First hole band in a continuum model of alternately twisted trilayer MoSe₂ at 2°

Take a moiré period of 9.4 nm and a mass of 0.6 mₑ, rounded so that a wave p = (h, j), in reciprocal vectors 60° apart, costs 38|p|² = 38(h² + hj + j²) meV. Summing over g = (1, 0), (−1, 1), (0, −1), and with illustrative couplings, one valley's holes see −30 Σ cos(g·r + 50°) in layer 1, −60 Σ cos(g·r − 50°) in layer 2 and −30 Σ cos(g·r + 50°) in layer 3. Tunnelling out of layer 2 multiplies by −6 Σ exp(iq·r), over q = (−1/3, −1/3), (2/3, −1/3), (−1/3, 2/3). Bloch vector k has p = k + G + K in layers 1 and 3 and k + G − K in layer 2, with K = (1/3, 1/3). G is any reciprocal vector. With bands E₁(k) ≤ E₂(k) ≤ …, bound the first one's width W and the gap Δ = min E₂ − max E₁, and test whether the band is topological.

Bounds not marked as approximate are rounded outwards (lower ones down, upper ones up), scaled squared distances up and margins down. Percentages and bounds on W and Δ come from the printed numbers.

The potential is at least −115.8 and the tunnelling at most 25.5 in norm, so H ≥ 38|p|² − 141.3. Using that on the waves beyond a cutoff, in the Schur complement, gives a lower matrix to set against Ritz's. At Γ and ±K, combine each wave with its turns by 120°, which takes (1, 0) to (−1, 1), and by 240°, weighted by 1, ωᵐ and ω²ᵐ, with ω = exp(2πi/3). H conserves this rotation index m, and the waves with |p|² ≤ 1/3 give these small matrices:

k | m | layer: diagonal entry | size of coupling | lowest level ≤ | with more waves
Γ | 0 | 1: 38/3 − 30 cos 50° ≈ −6.617; 2: 38/3 − 60 cos 50° ≈ −25.901; 3: 38/3 − 30 cos 50° ≈ −6.617 | 12, 12 | −35.777 | [−65.380, −65.379]
Γ | 1 | 1: 38/3 − 30 cos 170° ≈ 42.211; 2: 38/3 − 60 cos 170° ≈ 71.755; 3: 38/3 − 30 cos 170° ≈ 42.211 | 6, 6 | 39.948 | [−16.237, −16.236]
Γ | 2 | 1: 38/3 − 30 cos 290° ≈ 2.4061; 2: 38/3 − 60 cos 290° ≈ −7.8545; 3: 38/3 − 30 cos 290° ≈ 2.4061 | 6, 6 | −12.639 | [−27.375, −27.374]
K | 0 | 1: 38/3 − 30 cos 50° ≈ −6.617; 2: 0; 3: 38/3 − 30 cos 50° ≈ −6.617 | 6√3, 6√3 | −18.373 | [−65.805, −65.804]
K | 1 | 1: 38/3 − 30 cos 290° ≈ 2.4061; 3: 38/3 − 30 cos 290° ≈ 2.4061 | 0 | 2.407 | [−15.959, −15.958]
K | 2 | 1: 38/3 − 30 cos 170° ≈ 42.211; 3: 38/3 − 30 cos 170° ≈ 42.211 | 0 | 42.211 | [−15.331, −15.330]
−K | 0 | 1: 0; 2: 38/3 − 60 cos 50° ≈ −25.9006; 3: 0 | 6√3, 6√3 | −32.538 | [−65.473, −65.472]
−K | 1 | 2: 38/3 − 60 cos 290° ≈ −7.8545 | – | −7.854 | [−26.875, −26.874]
−K | 2 | 2: 38/3 − 60 cos 170° ≈ 71.7551 | – | 71.756 | [−15.652, −15.651]

In the whole zone |k| ≤ 1/√3, and one lower matrix serves for all levels below −16 if the omitted waves lie higher:

waves | omitted waves at least | upper − lower for E₁ and E₂ at the corners
36 | 38(√(13/3) − 1/√3)² − 141.3 ≈ −55 | no bound
63 | 38(√(19/3) − 1/√3)² − 141.3 ≈ 2 | up to about 58
108 | 38(√(31/3) − 1/√3)² − 141.3 ≈ 123 | up to about 0.15
162 | 38(√(49/3) − 1/√3)² − 141.3 ≈ 315 | up to about 0.0019
270 | 38(√(76/3) − 1/√3)² − 141.3 ≈ 613 | up to about 3.5×10⁻⁶

The rotations and a mirror with complex conjugation leave 1/6 of the zone, a triangle with corners Γ = (0, 0), K′ = (2/3, −1/3) and K = (1/3, 1/3) (K′ is equivalent to −K). Cut it into cells, and let μ ≤ E₁ be the lower matrix's least eigenvalue. For any point c, μ − 38|k − c|² is concave in k, so its least value at the corners bounds the whole cell. With rounded entries, four triangles give E₁ ≥ −68.087:

corners | μ there | c | 38 × squared distance to c | least difference
Γ, (1/3, −1/6), (1/6, 1/6) | −65.380, −65.469, −65.582 | (0.17, 0.01) | 1.167, 1.104, 0.914 | −66.573
(1/6, 1/6), (1/3, −1/6), K | −65.582, −65.469, −65.805 | (0.33, 0.09) | 0.762, 2.472, 2.282 | −68.087
(1/3, −1/6), (1/2, 0), K | −65.469, −65.612, −65.805 | (0.33, 0.09) | 2.472, 0.825, 2.282 | −68.087
(1/3, −1/6), K′, (1/2, 0) | −65.469, −65.473, −65.612 | (0.5, −0.16) | 1.100, 1.100, 0.973 | −66.585

From above, freeze each cell's lowest state at its centre. Its energy is convex in k, so the corners prove E₁ ≤ −62.911:

corners | frozen state's energy there
Γ, (1/3, −1/6), (1/6, 1/6) | −64.276, −64.401, −64.470
(1/6, 1/6), (1/3, −1/6), K | −65.244, −62.911, −63.449
(1/3, −1/6), (1/2, 0), K | −62.931, −65.279, −63.431
(1/3, −1/6), K′, (1/2, 0) | −64.425, −64.394, −64.512

E₂ is bounded from below like E₁, after adding to the lower matrix a large multiple of the projector on the centre's lowest state, which has rank one. Conversely, E₁ ≤ −65.80445 at K, E₁ ≥ −65.37921 at Γ and E₂ ≤ −27.37474 at Γ, so Δ ≤ 38.00447 and W ≥ 0.42524. The slack is the distance to that, as a share of it. Now bisect the worst cell repeatedly, each half keeping its parent's bound if that is better. Here the corner values and distances aren't rounded.

triangles, at most | min E₁ ≥ | max E₁ ≤ | min E₂ ≥ | W ≤ | slack | time
4 | −68.015 | −62.911 | −28.127 | 5.104 | 1100% | 2.0 s
16 | −66.319 | −64.754 | −27.377 | 1.565 | 268% | 8.4 s
64 | −65.811 | −65.316 | −27.375 | 0.495 | 16% | 34 s
256 | −65.80446 | −65.37919 | −27.37475 | 0.42527 | 0.0071% | 82 s

So 0.42524 ≤ W ≤ 0.42527 and 38.00444 ≤ Δ ≤ 38.00447 meV. The band is isolated, with Δ/W ≥ 89, and has m = 0, 0 and 0 at Γ, K and −K. Up to sign, their sum is the Chern number modulo 3, so that is a multiple of 3, perhaps zero.

As the bias (half of which is added to layer 1, and half taken from the last layer) varies from its 0 meV, these are the lowest state's m and the least margin by which it lies below the next:

bias | Γ | K | −K
0 | 0, by 38 | 0, by 47 | 0, by 38
5 | 0, by 38 | 0, by 47 | 0, by 38
15 | 0, by 38 | 0, by 45 | 0, by 38
40 | 0, by 37 | 0, by 37 | 0, by 33
80 | 0, by 28 | 0, by 28 | 0, by 26